The saturation field of the Hubbard model with exchange on the tetragonal lattice

Spin-½ electrons move on an infinite three-dimensional lattice. The bond vectors, in the lattice basis, are of two types:
  α (in the layers): (1,0,0), (0,1,0), with t = 1, J = −0.4
  β (between layers): (0,0,1), with t = 0.3, J = −0.04
Each site has six bonds.

  H = Σ_bonds [−t T_ij + J S_i·S_j] + Σ_sites U d_i,

with T_ij = Σ_σ (c†_iσ c_jσ + h.c.), n_i = n_i↑ + n_i↓, d_i = n_i↑ n_i↓ and S_i the spin at i. Here U = 6. There is n = 1 electron per site. A field adds −ω times the total Sᶻ. What is the least ω = ω_c at which the state with all spins up is a ground state?

Bounds are rounded outwards (lower ones down, upper ones up), and Lanczos's values of Δ up. Percentages come from the printed bounds.

A lower bound on ω_c. The polarized state cannot hop, and is an eigenstate of H with energy −0.21 per site. If one flipped spin changes H by Δ, a dilute gas of them wins for ω < −Δ. Apply S⁻_i, summed over the cells R with phase exp(ik·R) at k = (π, π, π). Lanczos's recursion from this state has the diagonal elements 1.68, ≈6.7439, ≈6.8437, ≈6.8460, ≈6.8370 and squared couplings 16.72, ≈21.911, ≈19.264, ≈22.276. Numbers marked ≈ are rounded from exact fractions, which the later steps use. Two vectors give Δ ≤ −0.5975, and further ones −1.3814, −1.6957 and −1.8754.
A larger basis has every configuration, up to translation, that H reaches in a few steps from a flip within one site. With 129 of them, the lowest Δ is about 0.000 at k = (0, 0, 0), −0.013 at (0, 0, π/2), −0.026 at (0, 0, π), −0.420 at (0, π, 0), −0.518 at (0, π, π), −1.594 at (π, π, 0) and −1.909 at (π, π, π). At k = (π, π, π) the proved bounds are:
steps | configurations | ω_c is at least
1 | 7 | 0.5975
2 | 25 | 1.3850
3 | 63 | 1.7257
4 | 129 | 1.9087
6 | 377 | 2.0931
8 | 833 | 2.1809
The flip can also fall apart. A hole at k = (π, π, π) changes H by at most −4.1800, and a distant down electron at k = (0, 0, 0) by at most 1.8200, so ω_c ≥ 2.36, which is better.

An upper bound. Spread the terms of one cell of H − ωSᶻ − μ Σ n_i over equivalent places in a cluster operator h, or in several (I, II, …). The whole is then a positive sum of symmetric copies of these, so if all spins up is lowest in each, it is an exact ground state. The table has the least ω for which this was proved, with each type of term's total shared equally and with the shares optimized. In equal sharing, each of several clusters counts once for every symmetric copy that it has per cell. Sites are named by position, so 100 is the site at (1,0,0).
row | sites | bonds | equal weights | optimized | excess over 2.36 | seconds
(a) | 000 010; 000 001 | 1α; 1β | 7.683 | 5.451 | 131% | <0.1
(b) | 000 001 010 | 1α 1β | 7.750 | 4.794 | 103% | <0.1
(c) | 000 001 010 011 | 2α 2β | 4.689 | 4.689 | 99% | <0.1
(d) | 000 001 010 100 | 2α 1β | 6.622 | 4.242 | 80% | <0.1
(e) | 000 001 010 100 110 | 4α 1β | 4.978 | 3.989 | 69% | 0.2
(f) | 001 010 011 021 111 | 3α 1β | 6.607 | 3.946 | 67% | 0.1
(g) | 000 001 010 011 100 110 | 5α 2β | 4.665 | 3.822 | 62% | 1
(h) | 011 101 110 111 121 211 | 4α 1β | 6.886 | 3.737 | 58% | 0.7
(i) | 001 010 011 021 101 111 121 | 7α 1β | 4.620 | 3.639 | 54% | 3
(j) | 011 101 110 111 112 121 211 | 4α 2β | 8.332 | 3.610 | 53% | 3

Row (a), with sites numbered from 1 as listed, has bonds α 12 in I and β 12 in II. At ω = 5.46 and μ = 1.776, take
  h on I = −2 T_12 − 0.8 S_1·S_2 + 5.322(d_1 + d_2)/2 − 1.376(n_1 + n_2)/2 − 4.607(Sᶻ_1 + Sᶻ_2)/2.
  h on II = −0.3 T_12 − 0.04 S_1·S_2 + 0.678(d_1 + d_2)/2 − 0.4(n_1 + n_2)/2 − 0.853(Sᶻ_1 + Sᶻ_2)/2.
All spins up has −3.8795 and −0.8365. With Sᶻ lower by ½, 1, 3/2, … the lowest levels exceed that by about 0.04, 0.003, 2.34, 4.61 on I; 0.06, 0.001, 0.49, 0.85 on II. So ω_c ≤ 5.46. The table's 5.451 has a separate certificate, not shown, with less rounded coefficients.

Row (b) has bonds α 13, β 12. At ω = 4.8 and μ = 3, take
  h = −2 T_13 − 0.3 T_12 − 0.8 S_1·S_3 − 0.04 S_1·S_2 + 3.854 d_1 − 0.138 d_2 + 2.284 d_3 − 1.927 n_1 + 0.069 n_2 − 1.142 n_3 − 2.399 Sᶻ_1 − 0.227 Sᶻ_2 − 2.174 Sᶻ_3.
All spins up has −5.61. The levels exceed that by about 0.001, 0.002, 0.13, 0.34, 3.34, 4.80. So ω_c ≤ 4.8. The table's 4.794 has a separate certificate.

Row (g) has bonds α 13 15 24 36 56, β 12 34. At ω = 3.83 and μ = 3, take
  h = −0.846 T_13 − 0.869(T_15 + T_36)/2 + 0.014 T_24 − 0.299 T_56 − 0.3(T_12 + T_34)/2 + 0.464 S_1·S_3 − 1.48(S_1·S_5 + S_3·S_6)/2 + 0.48 S_2·S_4 − 0.264 S_5·S_6 − 0.04(S_1·S_2 + S_3·S_4)/2 + 3.943(d_1 + d_3)/2 − 0.624(d_2 + d_4)/2 + 2.681(d_5 + d_6)/2 − 1.971(n_1 + n_3)/2 + 0.312(n_2 + n_4)/2 − 1.341(n_5 + n_6)/2 − 2.854(Sᶻ_1 + Sᶻ_3)/2 − 1.181(Sᶻ_2 + Sᶻ_4)/2 + 0.205(Sᶻ_5 + Sᶻ_6)/2.
All spins up has −5.125. The levels exceed that by about 0.0005, 0.001, 0.002, 0.009, 0.02, 0.03, 0.04, 0.14, 0.65, 1.24, 3.08, 3.83. So ω_c ≤ 3.83. The table's 3.822 has a separate certificate.

Row (h) has bonds α 14 24 45 46, β 34. At ω = 3.74 and μ = 3.424, take
  h = −2(T_14 + T_24 + T_45 + T_46)/4 − 0.3 T_34 − 0.8(S_1·S_4 + S_2·S_4 + S_4·S_5 + S_4·S_6)/4 − 0.04 S_3·S_4 + 2.116(d_1 + d_2 + d_5 + d_6)/4 + 0.196 d_3 + 3.688 d_4 − 1.34(n_1 + n_2 + n_5 + n_6)/4 − 0.169 n_3 − 1.915 n_4 − 1.579(Sᶻ_1 + Sᶻ_2 + Sᶻ_5 + Sᶻ_6)/4 − 0.292 Sᶻ_3 − 1.869 Sᶻ_4.
All spins up has −5.504. The levels exceed that by about 0.02, 0.0006, 0.16, 0.32, 0.55, 0.69, 0.95, 1.08, 1.36, 1.48, 3.12, 3.74. So ω_c ≤ 3.74. The table's 3.737 has a separate certificate.

Row (j) is best, and equal weights reach only 4.62. Result: 2.36 ≤ ω_c ≤ 3.61. So no larger complex can lie more than 1.25 per flip below the best of the trial states. The upper bound comes from row (j), by a separate certificate that is not shown.